Cutting a C₁₄H₁₄ non-Kekulé diradical with one hexagon into fragments: lower bounds in the Hubbard model

The molecule is C₁₄H₁₄, with the SMILES [CH2]C1=CC(=C(C=C)C=C)C=C([CH2])C1=C. Its 14 carbons, numbered in that order, have one π orbital each, and the 14 bonds are 1–2–…–7, 8–9, 10–11–12, 13–14, 2–13, 4–10, 5–8 and 11–13. The Hamiltonian is H = −t Σ hᵢⱼ + U Σ nᵢ↑nᵢ↓, where hᵢⱼ = Σσ (c†ᵢσ cⱼσ + h.c.) hops along a bond. Here t = 1 and U = 4, so energies are in units of t.

We bound E₀, the lowest energy of this finite lattice model with 14 π electrons, using interacting pieces of at most six atoms.

Bounds are rounded outwards (lower ones down, upper ones up), unless marked “about”. Gaps and percentages come from the printed numbers.

From above, the best determinant found, with Sᶻ = 1, gives −6.447 and a matrix-product state of bond dimension 200 gives E₀ ≤ −7.776, with a hopping energy of −13.1. For a lower bound, put xᵢ = nᵢ − 1 and qᵢ = xᵢ²/2. Since Σxᵢ = 0, the on-site terms equal 4Σqᵢ. If H is cut into pieces, E₀ is at least the sum of their lowest eigenvalues, each taken over all electron numbers N and spins S (Anderson's bound).

Start with the hexagons with linking pieces. A linking piece is a bond that those rings miss, with its neighbours if that makes at most six. Each term is shared equally among those of the seven pieces that contain it. Like pieces share a row.

piece | how many | N, S | energy ≥
−h₁₂ − (1/2)h₂₃ − (1/3)h₂,₁₃ + 4q₁ + (4/3)(q₂ + q₃) + q₁₃ | 2 | 4, 1 | −1.3138
−(1/2)(h₂₃ + h₃₄ + h₄,₁₀ + h₁₀,₁₁) − (1/3)(h₂,₁₃ + h₁₁,₁₃) + (4/3)(q₂ + q₃ + q₁₀ + q₁₁) + q₄ + q₁₃ | 1 | 6, 0 | −2.0812
−(1/3)(h₂,₁₃ + h₁₁,₁₃) − h₁₃,₁₄ + (4/3)(q₂ + q₁₁) + q₁₃ + 4q₁₄ | 1 | 4, 1 | −1.2506
−(1/2)(h₃₄ + h₄,₁₀) − (1/3)(h₄₅ + h₅₆ + h₅₈) + (4/3)(q₃ + q₅ + q₆ + q₈ + q₁₀) + q₄ | 1 | 6, 0 | −1.3446
−(1/3)(h₄₅ + h₅₆ + h₅₈) − h₆₇ + q₄ + (4/3)(q₅ + q₆ + q₈) + 4q₇ | 2 | 5, 1/2 | −1.5644

So E₀ ≥ −2×1.3138 − 2.0812 − 1.2506 − 1.3446 − 2×1.5644 = −10.4328. The pieces' ground states disagree: ⟨h₂,₁₃⟩ is 0.47 in {2, 11, 13, 14} but 1.12 in {2, 3, 4, 10, 11, 13} (the symmetry-averaged trial state has 0.67), and ⟨q₂⟩ is 0.022 in {2, 11, 13, 14} but 0.145 in {2, 3, 4, 10, 11, 13} (the trial state has 0.122). Moving a little of a term to the piece where it contributes the higher energy raises the sum.

The next table tunes the shares, then adds a free-electron piece that spans the whole graph (its minimum is −Σ|one-electron levels|), and then lets overlapping pieces trade terms Sᵢ·Sⱼ, xᵢxⱼ and longer hops that cancel in the sum. A piece that lies inside a larger one is dropped.

pieces | how many | atoms in each | equal | tuned | free piece | trades | gap/hopping energy | seconds
bonds | 14 | 2 | −17.536 | −17.305 | −13.409 | −13.409 | 43% | 1.1
stars (an atom and its neighbours) | 9 | 3–4 | −10.340 | −8.845 | −8.845 | −8.747 | 7.4% | 2.2
connected triples | 19 | 3 | −11.842 | −10.558 | −10.442 | −10.371 | 20% | 3.1
hexagons with linking pieces | 7 | 4–6 | −10.433 | −8.641 | −8.641 | −8.456 | 5.2% | 15
connected sets of four | 29 | 4 | −11.762 | −8.831 | −8.831 | −8.597 | 6.3% | 10
bonds with all their neighbours | 9 | 5–6 | −10.193 | −8.466 | −8.466 | −8.275 | 3.8% | 16

For the bonds with all their neighbours, the three steps remove 71%, 0% and 8% of the equal shares' gap. Without the free piece, the tuned bonds do worse than simply dropping U, which gives about −16.84.

Here is a whole certificate on the bonds with all their neighbours, with the shares from the column “tuned” rounded. One piece is left with no terms. Copies are images under the symmetries of H. A piece's slack is its mean in the symmetry-averaged trial state less its bound.

piece | copies | N, S | energy ≥ | slack
−0.65(h₁₂ + h₂₃) − 0.3h₂,₁₃ − 0.15h₃₄ + 2.7q₁ + 2.45q₂ + 2.05q₃ − 0.15q₄ + 0.15q₁₃ | 2 | 4, 1 or 6, 1 | −1.040 | 0.101
−0.35h₁₂ − 0.25(h₂₃ + h₁₁,₁₃) − 0.45h₂,₁₃ − 0.5h₁₃,₁₄ + 1.3q₁ + 1.7q₂ + 0.15q₃ − 0.05q₁₁ + 1.85q₁₃ + 2q₁₄ | 2 | 6, 0 | −1.054 | 0.049
−0.1h₂₃ − 0.5h₃₄ − 0.3h₄₅ − 0.35h₄,₁₀ − 0.1q₂ + 1.45q₃ + 2.2q₄ + 0.15q₅ + 0.35q₁₀ | 2 | 4, 1 or 6, 1 | −0.775 | 0.125
−0.2(h₄₅ + h₅₈) − 0.8h₅₆ − h₆₇ − 0.05q₄ + 1.85q₅ + 3.85q₆ + 4q₇ + 0.15q₈ | 2 | 5, 1/2 | −1.392 | 0.098

So E₀ ≥ −2×1.040 − 2×1.054 − 2×0.775 − 2×1.392 = −8.522. The slacks of all copies add up to 0.746, which is this certificate's gap, and 34% of that lies in the piece on {2, 3, 4, 5, 10} and its image. The best entry in the table of all the cuts gives −8.275 ≤ E₀ ≤ −7.776.